Freezing one spin at a time: a lower bound for a C₁₀H₁₀ non-Kekulé diradical with one triangle in the Hubbard model

The molecule is C₁₀H₁₀, with the SMILES [CH2]C(=C)C=CC([CH2])=C1C=C1. Its 10 carbons, numbered in that order, have one π orbital each, and the 10 bonds are 1–2–3, 4–5–6–7, 8–9–10, 2–4, 6–8 and 8–10. The Hamiltonian is H = −t Σ hᵢⱼ + U Σ nᵢ↑nᵢ↓, where hᵢⱼ = Σσ (c†ᵢσ cⱼσ + h.c.) hops along a bond. Here t = 1 and U = 6, so energies are in units of t.

We bound E₀, the lowest energy of this finite lattice model with 10 π electrons, from below using only 10×10 matrices.

Bounds are rounded outwards (lower ones down, upper ones up), unless marked “about”. Gaps and percentages come from the printed numbers.

The Hückel levels are −2.308, −1.871, −1.342, −0.534, 0, 0.424, 0.865, 1, 1.712 and 2.055, so 10 free electrons close a shell below a gap of 0.424. Minimizing the one-body part and the interaction separately gives about −12.11. From above, the best determinant found, which breaks spin symmetry with |n↑ − n↓| up to 0.95, gives −2.929 and a Lanczos vector of spin 0 over 63,504 determinants gives E₀ ≤ −3.804, a correlation energy of 0.875.

Every multiplet has a state with five electrons of each spin. Write H = H↑ + H↓, where H↑ has the up spins' one-body terms and half of the interaction. The down electrons don't move in H↑ (a Falicov–Kimball model), so its minimum is found by freezing them on five atoms, raising those by 3, and filling the lowest five levels. H↓ has the same minimum. There are 252 patterns, in 132 symmetry classes, and all were bounded in interval arithmetic in 0.01 s. These are the lowest eight and the highest two. A bond is cut if just one of its ends holds a frozen electron.

frozen on | equivalent patterns | bonds cut | moving electrons there | energy ≥
{2, 5, 7, 8, 9} | 2 | 9 | 0.59 | −2.5238
{2, 5, 7, 9, 10} | 1 | 8 | 0.61 | −2.4081
{2, 4, 6, 9, 10} | 1 | 8 | 0.58 | −2.3388
{2, 5, 6, 9, 10} | 1 | 8 | 0.57 | −2.3240
{1, 4, 6, 9, 10} | 2 | 8 | 0.56 | −2.2946
{1, 3, 4, 6, 9} | 2 | 9 | 0.50 | −2.2827
{2, 4, 7, 8, 9} | 2 | 7 | 0.61 | −2.2257
{2, 4, 6, 8, 9} | 2 | 7 | 0.60 | −2.2240
{1, 2, 3, 4, 7} | 1 | 2 | 0.86 | −0.8650
{1, 2, 3, 4, 5} | 1 | 1 | 0.94 | −0.7371

With {2, 5, 7, 8, 9} frozen, the filled levels are −1.107, −0.848, −0.469, −0.100 and 0, and the next is 2.773. No pattern cuts more than its nine bonds. Before rounding, the filled levels add up to the table's first energy, so E₀ ≥ 2×(−2.5238) = −5.0476. That closes 85% of the distance from −12.11 to the upper bound and leaves 142% of the correlation energy.

Nothing yet makes the frozen and the moving electrons share one density, as the two spins do at Sᶻ = 0 in any multiplet. Adding Σ wᵢ(nᵢ↑ − nᵢ↓) to H↑ and subtracting it from H↓ leaves H unchanged, and keeps the halves mirror images. A moving electron now pays wᵢ and a frozen one −wᵢ. The table gives mean densities per spin and atom for the pattern above, each rounded on its own, and tuned values of w, with w₁ = 0.

equivalent atoms | frozen | moving | trial state | w
1, 3 | 0 | 0.94 | 0.50 | 0
2 | 1 | 0.17 | 0.50 | 0.03
4 | 0 | 0.89 | 0.50 | 0.05
5 | 1 | 0.11 | 0.50 | 0.07
6 | 0 | 0.84 | 0.51 | 0.1
7 | 1 | 0.06 | 0.50 | 0.07
8 | 1 | 0.14 | 0.51 | −0.14
9, 10 | 1/2 | 0.45 | 0.49 | −0.24

lowest patterns now | bonds cut | filled levels' sum ≥ | Σw over the pattern | energy ≥
{2, 5, 7, 8, 9} | 9 | −2.6164 | −0.21 | −2.4064
{1, 2, 5, 7, 8} | 8 | −2.3752 | 0.03 | −2.4052
{1, 3, 4, 6, 8} | 8 | −2.3905 | 0.01 | −2.4005
{1, 3, 4, 6, 7} | 6 | −2.1762 | 0.22 | −2.3962
{1, 3, 5, 7, 8} | 8 | −2.3952 | 0 | −2.3952
{1, 3, 4, 6, 9} | 9 | −2.4813 | −0.09 | −2.3913

So E₀ ≥ 2×(−2.4064) = −4.8128, and the gap shrinks by 19%, to 115% of the correlation energy. For other U and electron numbers N the same steps give:

U | N | a lowest pattern at w = 0 | bonds cut | E₀ ≥ | with tuned w | E₀ ≤ (determinant)
−4 | 10 | {1, 3, 4, 6, 9} | 9 | −26.489 | −26.218 | −24.528
0.5 | 10 | {5, 7, 8, 9, 10} | 4 | −11.157 | −10.835 | −10.767
2 | 10 | {2, 5, 7, 8, 9} | 9 | −8.681 | −8.153 | −7.127
4 | 10 | {2, 5, 7, 8, 9} | 9 | −6.489 | −6.126 | −4.249
8 | 10 | {2, 5, 7, 8, 9} | 9 | −4.072 | −3.901 | −2.221
16 | 10 | {2, 5, 7, 8, 9} | 9 | −2.213 | −2.161 | −1.121
6 | 8 | {1, 3, 7, 9} | 5 | −8.266 | −7.501 | −5.321
6 | 12 | {2, 5, 6, 8, 9, 10} | 5 | 3.479 | 4.627 | 6.786